Concavity between exact solutions for a quadratic-plus-sextic potential in four dimensions

(a) A particle in four dimensions has H = −∇² + V with V = r⁶/16 − 9r²/4 (ħ²/2m = 1). E₀ is its lowest energy. Enclose E₀ using nearby potentials whose lowest states are known in closed form.
(b) A particle in four dimensions has H = −∇² + V with V = r⁶/16 − 11r²/4 (ħ²/2m = 1). E₀ is its lowest energy with angular momentum ℓ = 1. The rest is as in (a).
(c) A particle in four dimensions has H = −∇² + V with V = r⁶/16 − 13r²/4 (ħ²/2m = 1). E₀ is its lowest energy with angular momentum ℓ = 2. The rest is as in (a).

Bounds, including those on roots, are rounded outwards (lower ones down, upper ones up). Gaps and percentages come from the rounded numbers as printed.

(a) The ground state has no node, so work among radial states. Here ∇²ψ = ψ″ + 3ψ′/r, with weight r³.

Let λ be the coefficient of r² in V, here −9/4. The lowest level E(λ) is a minimum of linear functions, so it is concave. With φ = e^(−r⁴/16),
  Hφ = [(λ + 3/2)r²]φ
  H(r²φ) = [(λ + 5/2)r⁴ − 8]φ
  H(r⁴φ) = [(λ + 7/2)r⁶ − 24r²]φ
At λ = −N − 3/2, H keeps polynomials of degree N in r², times φ. The N + 1 eigenfunctions so found have at most N nodes, so they are the lowest.

N = 0, λ = −3/2: E = 0.

N = 1, λ = −5/2: the matrix [[0, −8], [−1, 0]] has the characteristic polynomial E² − 8, with lowest root −2√2, between −2.8285 and −2.8284.

N = 2, λ = −7/2: the matrix [[0, −8, 0], [−2, 0, −24], [0, −1, 0]] has the characteristic polynomial E(E² − 40), with lowest root −2√10, between −6.3246 and −6.3245.

The chord from N = 0 to 1 lies under the curve, so E₀ ≥ (3/4)(−2.8285) ≥ −2.1214. The chord from N = 2 to 1, continued, lies over it: E₀ ≤ (5/4)(−2.8284) − (1/4)(−6.3246) ≤ −1.9543.

A rough trial state does no better. Take ψ = φ = r⁴ e^(−r²), so that ψ′/φ = 4/r − 2r. Averaging over the normalized φ², ⟨rⁿ⁺²⟩/⟨rⁿ⟩ = (n + 12)/4, so ⟨1/r²⟩ = 2/5, ⟨r²⟩ = 3 and ⟨r⁶⟩ = 42. Then
  kinetic = ⟨4r² − 16 + 16/r²⟩ = 12 − 16 + 32/5 = 12/5
  potential = ⟨r⁶/16 − 9r²/4⟩ = 21/8 − 27/4 = −33/8
and E₀ ≤ 12/5 − 33/8 = −69/40 = −1.725.

So −2.1214 ≤ E₀ ≤ −1.9543, a gap of 5.3% of the zero-point energy (3.14). Numerically (uncertified) E₀ ≈ −2.05935. On the same scale the lower bound misses it by 2.0%, and the upper bounds −1.9543 and −1.7250 by 3.3% and 11%.

(b) Writing ψ = rYf(r), with Y a spherical harmonic, makes f a radial function in 6 dimensions, with ∇²f = f″ + 5f′/r and weight r⁵.

Let λ be the coefficient of r² in V, here −11/4. With φ = e^(−r⁴/16),
  Hφ = [(λ + 2)r²]φ
  H(r²φ) = [(λ + 3)r⁴ − 12]φ
  H(r⁴φ) = [(λ + 4)r⁶ − 32r²]φ
At λ = −N − 2, H keeps polynomials of degree N in r², times φ.

N = 0, λ = −2: E = 0.

N = 1, λ = −3: the matrix [[0, −12], [−1, 0]] has the characteristic polynomial E² − 12, with lowest root −2√3, between −3.4642 and −3.4641.

N = 2, λ = −4: the matrix [[0, −12, 0], [−2, 0, −32], [0, −1, 0]] has the characteristic polynomial E(E² − 56), with lowest root −2√14, between −7.4834 and −7.4833.

The chord from N = 0 to 1 lies under the curve, so E₀ ≥ (3/4)(−3.4642) ≥ −2.5982. The chord from N = 2 to 1, continued, lies over it: E₀ ≤ (5/4)(−3.4641) − (1/4)(−7.4834) ≤ −2.4592.

A rough trial state does no better. Take f = φ = r⁴ e^(−r²), so that f′/φ = 4/r − 2r. Averaging over the normalized φ², ⟨rⁿ⁺²⟩/⟨rⁿ⟩ = (n + 14)/4, so ⟨1/r²⟩ = 1/3, ⟨r²⟩ = 7/2 and ⟨r⁶⟩ = 63. Then
  kinetic = ⟨4r² − 16 + 16/r²⟩ = 14 − 16 + 16/3 = 10/3
  potential = ⟨r⁶/16 − 11r²/4⟩ = 63/16 − 77/8 = −91/16
and E₀ ≤ 10/3 − 91/16 = −113/48 < −2.3541.

So −2.5982 ≤ E₀ ≤ −2.4592, a gap of 3.1% of the height above the bottom of the well (4.47). Numerically (uncertified) E₀ ≈ −2.54630. On the same scale the lower bound misses it by 1.2%, and the upper bounds −2.4592 and −2.3541 by 1.9% and 4.3%.

(c) Writing ψ = r²Yf(r), with Y a spherical harmonic, makes f a radial function in 8 dimensions, with ∇²f = f″ + 7f′/r and weight r⁷.

Let λ be the coefficient of r² in V, here −13/4. With φ = e^(−r⁴/16),
  Hφ = [(λ + 5/2)r²]φ
  H(r²φ) = [(λ + 7/2)r⁴ − 16]φ
  H(r⁴φ) = [(λ + 9/2)r⁶ − 40r²]φ
At λ = −N − 5/2, H keeps polynomials of degree N in r², times φ.

N = 0, λ = −5/2: E = 0.

N = 1, λ = −7/2: the matrix [[0, −16], [−1, 0]] has the characteristic polynomial (E − 4)(E + 4), with lowest root −4.

N = 2, λ = −9/2: the matrix [[0, −16, 0], [−2, 0, −40], [0, −1, 0]] has the characteristic polynomial E(E² − 72), with lowest root −6√2, between −8.4853 and −8.4852.

The chord from N = 0 to 1 lies under the curve, so E₀ ≥ (3/4)(−4) ≥ −3. The chord from N = 2 to 1, continued, lies over it: E₀ ≤ (5/4)(−4) − (1/4)(−8.4853) ≤ −2.8786.

A rough trial state does no better. Take f = φ = r⁴ e^(−r²), so that f′/φ = 4/r − 2r. Averaging over the normalized φ², ⟨rⁿ⁺²⟩/⟨rⁿ⟩ = (n + 16)/4, so ⟨1/r²⟩ = 2/7, ⟨r²⟩ = 4 and ⟨r⁶⟩ = 90. Then
  kinetic = ⟨4r² − 16 + 16/r²⟩ = 16 − 16 + 32/7 = 32/7
  potential = ⟨r⁶/16 − 13r²/4⟩ = 45/8 − 13 = −59/8
and E₀ ≤ 32/7 − 59/8 = −157/56 < −2.8035.

So −3.0000 ≤ E₀ ≤ −2.8786, a gap of 2.0% of the height above the bottom of the well (6.07). Numerically (uncertified) E₀ ≈ −2.95464. On the same scale the lower bound misses it by 0.75%, and the upper bounds −2.8786 and −2.8035 by 1.3% and 2.5%.